Delsarte–Yudin bounds for 55 particles on the sphere S² with the inverse-cube repulsion 1/r³

N = 55 classical particles lie on the unit sphere in ℝ³, and r is the chord between two. The energy E sums 1/r³ over all 1485 pairs, and E₀ is its minimum.

Bounds are rounded outwards (lower ones down, upper ones up). Gaps come from the printed bounds, and shares of the gap are rounded so that they add up.

With t = x·y = 1 − r²/2, a pair has f(t) = 1/(2 − 2t)^(3/2). The zonal polynomials of S² are P₁ = t, P₂ = (3t² − 1)/2, P₃ = (5t³ − 3t)/2, P₄ = (35t⁴ − 30t² + 3)/8, P₅ = (63t⁵ − 70t³ + 15t)/8, P₆ = (231t⁶ − 315t⁴ + 105t² − 5)/16, P₇ = (429t⁷ − 693t⁵ + 315t³ − 35t)/16, … By the addition theorem, each structure factor S_k = 1 + (2/55) Σ_pairs P_k(t) is a sum of squares. For h = Σ c_k P_k,
E = 1512.5 c₀ − 27.5 h(1) + Σ_pairs (f − h) + 27.5 Σ_(k≥1) c_k S_k,
so E₀ ≥ 1512.5 c₀ − 27.5 h(1) if h ≤ f and c₁, c₂, … ≥ 0.

Where should h touch f? The uniform moments are ⟨t^j⟩ = 0, 1/3, 0, 1/5, 0, 1/7, 0, 1/9, 0, … If S₁ to S_m vanished, a particle's 54 partners would have Σ t^j = 55⟨t^j⟩ − 1 = −1, 52/3, −1, 10, −1, 48/7, −1, 46/9, −1, … up to j = m. Rule m, the Gauss or Radau quadrature for these sums, puts w partners at each root t of a polynomial. As f's derivatives are nonnegative, its Hermite interpolant there is an h ≤ f. Each has c_k ≥ 0, and proves E₀ ≥ 27.5 Σ w f. The last column is the rule's own 1 + Σ w P_(m+1)(t), which no real configuration can make negative. The table skips some m, and its entries are calculated from the unrounded t and w.
m | polynomial | t (w) | f(t) | lower bound | S_(m+1)
1 | 54t + 1 | −0.019 (54) | 0.3440 | 510 | −26
2 | (t + 1)(159t − 49) | −1 (13.49), 0.308 (40.51) | 0.1250, 0.6144 | 730 | −28
3 | 153t² + 6t − 49 | −0.586 (26.95), 0.547 (27.05) | 0.1770, 1.158 | 992 | −19
4 | (t + 1)(245t² − 86t − 49) | −1 (5.98), −0.305 (27.6), 0.656 (20.42) | 0.1250, 0.2372, 1.752 | 1184 | −20
7 | 273t⁴ + 28t³ − 222t² − 12t + 21 | −0.865 (9.3), −0.358 (17.44), 0.304 (17.5), 0.817 (9.77) | 0.1388, 0.2233, 0.6083, 4.528 | 1651 | −12
9 | 378t⁵ + 63t⁴ − 392t³ − 42t² + 78t + 3 | −0.910 (6.26), −0.556 (12.66), −0.038 (15.09), 0.484 (12.86), 0.854 (7.13) | 0.1340, 0.1821, 0.3343, 0.9529, 6.329 | 1803.8 | −9.2
11 | 4389t⁶ + 1386t⁵ − 5355t⁴ − 1260t³ + 1575t² + 210t − 65 | −0.937 (4.37), −0.686 (9.22), −0.292 (12.05), 0.159 (12.29), 0.572 (10.04), 0.868 (6.03) | 0.1311, 0.1615, 0.2409, 0.4585, 1.263, 7.368 | 1861.1 | −4.2
12 | (t + 1)(5577t⁶ + 198t⁵ − 6435t⁴ − 180t³ + 1755t² + 30t − 65) | −1 (0.96), −0.874 (5.69), −0.598 (9.27), −0.219 (11.3), 0.200 (11.39), 0.586 (9.49), 0.870 (5.89) | 0.1250, 0.1378, 0.1750, 0.2628, 0.4943, 1.326, 7.503 | 1866.7 | 1.1
At m = 13, the rule has a root outside (−1, 1). Rule 12 has S₁₄ = 14, S₁₅ = −1.2, S₁₆ = −3.7, S₁₇ = 0.30, S₁₈ = 0.21.

For an explicit h of degree 7, round the nodes to −0.9, −0.9, −0.4, −0.4, 0.3, 0.3, 0.8, 0.8 (doubled where h is tangent). Calculated unrounded and shown to 4 decimals, f's divided differences are
order 0: 0.135, 0.135, 0.2134, 0.2134, 0.6037, 0.6037, 3.9528, 3.9528
order 1: 0.1066, 0.1569, 0.2287, 0.5575, 1.2936, 6.6983, 29.6464
order 2: 0.1006, 0.1436, 0.4697, 1.0516, 10.8095, 45.896
order 3: 0.086, 0.2718, 0.8312, 8.1316, 70.1732
order 4: 0.1548, 0.4662, 6.0836, 51.7013
order 5: 0.2595, 3.3044, 38.0148
order 6: 1.7911, 20.4179
order 7: 10.9569
h = 0.135 + 0.1066(t + 0.9) + 0.1006(t + 0.9)² + 0.086(t + 0.9)²(t + 0.4) + 0.1548(t + 0.9)²(t + 0.4)² + 0.2595(t + 0.9)²(t + 0.4)²(t − 0.3) + 1.7911(t + 0.9)²(t + 0.4)²(t − 0.3)² + 10.9569(t + 0.9)²(t + 0.4)²(t − 0.3)²(t − 0.8)
= 0.2689 + 0.6075t + 2.2894t² + 0.4796t³ − 8.8284t⁴ − 3.3899t⁵ + 14.9394t⁶ + 10.9569t⁷
= 1.4005 + 3.0948 P₁ + 3.5954 P₂ + 3.3336 P₃ + 2.6385 P₄ + 1.8171 P₅ + 1.0348 P₆ + 0.4086 P₇.
Here f − h = (t + 0.9)²(t + 0.4)²(t − 0.3)²(t − 0.8)² f⁽⁸⁾(ξ)/40320 ≥ 0, h(1) = 17.323 and E₀ ≥ 1641.

Rule 12 violates S₁₅ ≥ 0. Linear programs go further, with h ≤ f proved in interval arithmetic.
degree | k > 12 held at S_k ≈ 0 | nearest shells t (w) with w ≥ 0.01, uncertified | lower bound | next S_k ≤ −0.002 (k ≤ 34) | seconds
15 | 15 | 0.201 (11.36), 0.586 (9.47), 0.87 (5.89) | 1866.8 | S₁₆ = −4.9 | 0.1
16 | 15, 16 | 0.213 (10.89), 0.588 (9.36), 0.87 (5.87) | 1867.4 | S₁₇ = −4.3 | 0.1
17 | 15, 16, 17 | 0.234 (9.71), 0.591 (9.19), 0.87 (5.85) | 1868.0 | S₁₈ = −5.7 | 0.1
18 | 15, 16, 17, 18 | 0.295 (6.04), 0.596 (8.85), 0.87 (5.82) | 1868.9 | S₁₉ = −5.4 | 0.1
34 | 15, 16, 17, 18, 19, 20, 21, 22, 25, 26, 30, 31, 32, 33, 34 | 0.518 (5.07), 0.633 (5.14), 0.871 (5.72) | 1871.1 | – | 0.2

The best of 1000 numerical descents has, numerically, the point group C2, 28 kinds of site and the Delaunay coordinations 5 (×12), 6 (×43), with t from −1 to 0.893. Its verified energy gives 1871.1 ≤ E₀ ≤ 1884.0. Relative to the upper bound, the gap is 73% at degree 1, 61% at 2, 47% at 3, 37% at 4, 12% at 7, 4.3% at 9, 1.2% at 11, 0.92% at 12, 0.91% at 15, 0.88% at 16, 0.85% at 17, 0.80% at 18 and 0.68% at 34.

Of the remaining gap of 12.9, Σ (f − h) supplies 53.2% (all shares are uncertified, and from unrounded values). Here the trial's pairs are assigned to the relaxed optimum's nearest shell in t, for the first 7 of 15:
r | partners, relaxed | partners, trial | share of gap
0.508 | 5.72 | 5.78 | 50.2%
0.857 | 5.14 | 5.27 | 2.5%
0.982 | 5.07 | 5.2 | 0.3%
1.248 | 5.40 | 3.71 | under 0.1%
1.264 | 3.16 | 4.69 | under 0.1%
1.395 | 4.00 | 4.07 | under 0.1%
1.541 | 2.28 | 3.24 | under 0.1%
The S_k supply 46.8%, with 23.9% from those that the next table leaves out. Forbidding P_k at degree 34 adds the last column to the relative gap. A 0 means zero within the solvers' tolerance.
k | c_k | relaxed S_k | trial S_k | share of gap | loss
1 | 4.62 | 0 | 3.2×10⁻⁷ | under 0.1% | 86%
2 | 5.88 | 0 | 0.00044 | 0.5% | 68%
10 | 0.619 | 0 | 0.045 | 5.9% | 3.0%
11 | 0.262 | 0 | 0.027 | 1.5% | 1.4%
12 | 0.0707 | 0 | 0.38 | 5.7% | 0.17%
13 | 0 | 4.3 | 5.3 | 0% | 0
14 | 0 | 7.4 | 4.4 | 0% | 0
15 | 0.0285 | 0 | 0.69 | 4.2% | 0.080%
16 | 0.0559 | 0 | 0.43 | 5.1% | 0.12%

No slack term can exceed the gap, so a ground state has every r ≥ 0.3 (by interval bounds on the last f − h; the trial's least is 0.462) and S₁ ≤ 12.9/(27.5c₁) ≤ 0.11, or |Σx| ≤ 2.5.